Boundary terms in a cluster bound for the Kondo–Heisenberg model on the breathing kagome lattice at n = 1

Spin-½ electrons move on an infinite two-dimensional lattice with sites A, B and C in each cell. Each site i also has a localized spin ½, labelled i′. Each cell's bonds, with the far end's cell offset in brackets, are of two types:
  α (up triangles): A–B, A–C, B–C, with t = 1, J′ = 0.2
  β (down triangles): B–A(1,0), C–A(0,1), B–C(1,−1), with t = 0.5, J′ = 0.05
Each site has four bonds.

  H = Σ_bonds [−t T_ij + J′ S_i′·S_j′] + Σ_sites J_K S_i·S_i′,

with T_ij = Σ_σ (c†_iσ c_jσ + h.c.), n_i = n_i↑ + n_i↓ and S_i the spin at i. Here J_K = 6. There is n = 1 electron per site, and e is the ground-state energy per site.

Take the cluster A00 B00 C00 A01, with sites numbered 1 to 4 in that order. Sites are named by position, so B10 is site B of cell (1,0). Which equalities between the means of equivalent operators raise its lower bound on e most, starting from equal weights?

Bounds are rounded outwards (lower ones down, upper ones up). Gaps and percentages come from the printed numbers.

Averaging a ground state over the lattice's symmetries keeps its energy and gives equivalent terms equal means. All sites are equivalent. So if a cluster operator h has the same total coefficient, for each type of term, as one cell of H − μ Σ n_i, then 3e − 3μ = ⟨h⟩, which is at least the lowest level λ of h over all sectors of particle number and Sᶻ. Each bound has its own best μ, and a cluster's means refer to a mixture of the lowest states of h with the right density. The cluster has the bonds α 12 13 23, β 34. Equal weights give
  h = −(T_12 + T_13 + T_23) − 1.5 T_34 + 4.5(S_1·S_1′ + S_2·S_2′ + S_3·S_3′ + S_4·S_4′) + 0.2(S_1′·S_2′ + S_1′·S_3′ + S_2′·S_3′) + 0.15 S_3′·S_4′ − μ[0.75(n_1 + n_2 + n_3 + n_4)],
and e ≥ −4.7801 at μ ≈ 0.00. The largest sector has 346 states. Some of the means that should agree are (uncertified)
  S_1·S_1′ −0.713, S_2·S_2′ −0.713, S_3·S_3′ −0.669, S_4·S_4′ −0.704.

Upper bounds come from trial states. Uncorrelated sites, filled at random so as to minimize just the on-site terms, have energy −4.5. A Fermi sea among frozen local spins (hardly any net spin) gives e ≤ −2.0398. Separate strips holding 5/6 of the bonds, in matrix-product states of bond dimension 120, give e ≤ −4.6360. A gap is the distance from a lower bound to −4.6360, relative to the energy −4.5 + 4.6360 = 0.1360 gained over the uncorrelated sites.

If operators F and G are equivalent in the lattice, a multiple of F − G may be added to h, and the best one forces ⟨F⟩ = ⟨G⟩. We write d_i = n_i↑ n_i↓, X_ij = Σ_σ (c†_iσ c_jσ + h.c.) n_i,−σ, Y_ij = Σ_σ (c†_iσ c_jσ + h.c.)(n_i,−σ − n_j,−σ)² and S_ij = ½ c†_i σ c_j + h.c. (σ being the Pauli matrices). For the five types of operator whose means disagree most, among simple ones on up to three orbitals, imposing just the most violated relation gives
  n_2 S_3·S_3′ − n_1 S_2·S_2′, with mean 0.044: e ≥ −4.7685;
  S_3·S_3′ − S_2·S_2′, with mean 0.044: e ≥ −4.7630;
  n_4 S_3·S_3′ − n_3 S_4·S_4′, with mean 0.035: e ≥ −4.7550;
  n_1 d_3 − n_1 d_2, with mean 0.025: e ≥ −4.7719;
  d_3 − d_2, with mean 0.024: e ≥ −4.7746.
Each step below makes such trials and keeps the best, reoptimizing all coefficients. An arrow is a translation, and ~ another symmetry.
step | F | G | their sites | ⟨F⟩, ⟨G⟩ before | both after | lower bound | its rise as a share of the starting gap
1 | n_4 S_3·S_3′ | n_3 S_4·S_4′ | A01 C00 ~ C00 A01 | −0.669, −0.704 | −0.684 | −4.7550 | 17%
2 | X_12 | X_32 | A00 B00 ~ C00 B00 | 0.168, 0.090 | 0.117 | −4.7507 | 3.0%
3 | n_1 S_3·S_3′ | n_1 S_2·S_2′ | A00 C00 ~ A00 B00 | −0.670, −0.726 | −0.700 | −4.7276 | 16%
4 | Y_12 | Y_13 | A00 B00 ~ A00 C00 | 0.317, 0.169 | 0.238 | −4.7180 | 6.7%
5 | X_23 | X_21 | B00 C00 ~ B00 A00 | 0.161, 0.108 | 0.129 | −4.7160 | 1.4%
6 | n_2 S_3·S_3′ | n_3 S_1·S_1′ | B00 C00 ~ C00 A00 | −0.687, −0.724 | −0.706 | −4.7033 | 8.8%
7 | n_4 | n_1 | A01 → A00 | 1.020, 0.985 | 1.002 | −4.6940 | 6.5%
8 | X_21 | X_12 | B00 A00 ~ A00 B00 | 0.160, 0.104 | 0.127 | −4.6900 | 2.8%
9 | X_13 | X_31 | A00 C00 ~ C00 A00 | 0.140, 0.107 | 0.125 | −4.6889 | 0.8%
10 | n_3 S_2′·S_3′ | n_1 S_1′·S_2′ | C00 B00 ~ A00 B00 | −0.026, −0.054 | −0.030 | −4.6882 | 0.5%
11 | S_4·S_4′ | S_2·S_2′ | A01 ~ B00 | −0.713, −0.720 | −0.717 | −4.6860 | 1.5%
12 | n_1 n_2 | n_1 n_3 | A00 B00 ~ A00 C00 | 0.995, 0.985 | 0.987 | −4.6851 | 0.6%
13 | n_3 T_12 | n_2 T_13 | C00 A00 B00 ~ B00 A00 C00 | 0.239, 0.224 | 0.233 | −4.6847 | 0.3%
14 | S_2′·S_23 | S_3′·S_13 | B00 C00 ~ C00 A00 | 0.015, 0.006 | 0.012 | −4.6842 | 0.3%
15 | d_1 | d_2 | A00 ~ B00 | 0.023, 0.016 | 0.020 | −4.6835 | 0.5%

At step 3 the largest mismatch, 0.095 between S_1′·S_13 and S_3′·S_13, would have gained 0.0031, against 0.0231 for the one kept. Steps 1, 2, 3, 4, 5, 6, 8, 9, 10, 12, 13, 14 and 15 bring in operators that h did not contain. Rounded to three decimals, the final certificate, at μ = −2.773, adds to h
  6.174(n_4 S_3·S_3′ − n_3 S_4·S_4′) + 0.897(X_12 − X_32) + 1.521(n_1 S_3·S_3′ − n_1 S_2·S_2′) + 0.268(Y_12 − Y_13) + 0.066(X_23 − X_21) + 4.041(n_2 S_3·S_3′ − n_3 S_1·S_1′) + 2.274(n_4 − n_1) + 0.442(X_21 − X_12) + 0.313(X_13 − X_31) + 0.119(n_3 S_2′·S_3′ − n_1 S_1′·S_2′) + 1.898(S_4·S_4′ − S_2·S_2′) + 0.569(n_1 n_2 − n_1 n_3) + 0.249(n_3 T_12 − n_2 T_13) + 0.272(S_2′·S_23 − S_3′·S_13) + 0.42(d_1 − d_2).
With 0, 1, 2, … electrons the lowest levels are about −0.26, −4.19, −5.732, −5.732, −5.731, −5.732, −5.731, −5.731, 16.26. The proved minimum gives e ≥ [−5.7321 − 2.773 × 3]/3 = −4.6837. A separate certificate, not shown, has less rounded coefficients, and its own minimum over all particle numbers gives −4.6835.

Optimizing the weights of H's terms imposes 10 relations and gives −4.6782. Whole families (on any orbitals, primed or not), with P_ij = c†_i↑ c†_i↓ c_j↓ c_j↑ + h.c. and R_kij = c†_k↑ c†_k↓ (c_i↓ c_j↑ + c_j↓ c_i↑) + h.c., add to that:
family | more relations | lower bound | share of that gap closed
+ d_k S_i·S_j | 27 | −4.6763 | 4.5%
+ n_k S_i·S_j | 27 | −4.6764 | 4.3%
+ S_i·S_j | 8 | −4.6768 | 3.3%
+ n_i d_j | 6 | −4.6772 | 2.4%
+ d_i | 3 | −4.6772 | 2.4%
+ S_k·S_ij | 10 | −4.6777 | 1.2%
+ X_ij | 6 | −4.6780 | 0.5%
+ n_k T_ij | 2 | −4.6780 | 0.5%
+ R_kij | 2 | −4.6781 | 0.2%
+ d_k T_ij | 2 | −4.6781 | 0.2%
+ P_ij | 2 | −4.6781 | 0.2%
+ the families on up to two orbitals together | 31 | −4.6762 | 4.7%
+ the families on up to three orbitals together | 101 | −4.6759 | 5.5%
The first eight families' largest mismatches at the optimized weights are d_4 S_3·S_3′ −0.002 against d_3 S_4·S_4′ −0.010; n_3 S_1·S_3′ 0.021 against n_1 S_1′·S_2 0.018; S_3′·S_4 0.022 against S_3·S_4′ 0.019; n_4 d_3 0.014 against n_3 d_4 0.003; d_3 0.020 against d_4 0.010; S_4′·S_34 0.002 against S_3′·S_34 −0.013; X_43 0.125 against X_34 0.115; n_1 T_23 0.228 against n_3 T_12 0.225.
The families n_i n_j, Y_ij and d_i d_j, with six relations in all, gain next to nothing alone and have no row. The last row took 29 s from a warm start, and the 15 chosen relations reach 93% of its gain over their starting point.

The gap 0.0399 of the best bound splits among the terms of H by the difference of their uncertified means:
term | coefficient per site | mean in the bound | in the best trial state | part of the gap
S_i·S_i′ | 6 | −0.7189 | −0.7263 | −0.044
T_ij on α bonds | −1 | 0.2371 | 0.2352 | 0.002
S_i′·S_j′ on α bonds | 0.2 | −0.0305 | −0.0290 | 0.0003
T_ij on β bonds | −0.5 | 0.2359 | 0.0744 | 0.081
S_i′·S_j′ on β bonds | 0.05 | −0.0273 | −0.0048 | 0.001

Result: −4.6759 ≤ e ≤ −4.6360, a gap of 29%. The lower bound comes from adding the families on up to three orbitals together, by a separate certificate that is not shown.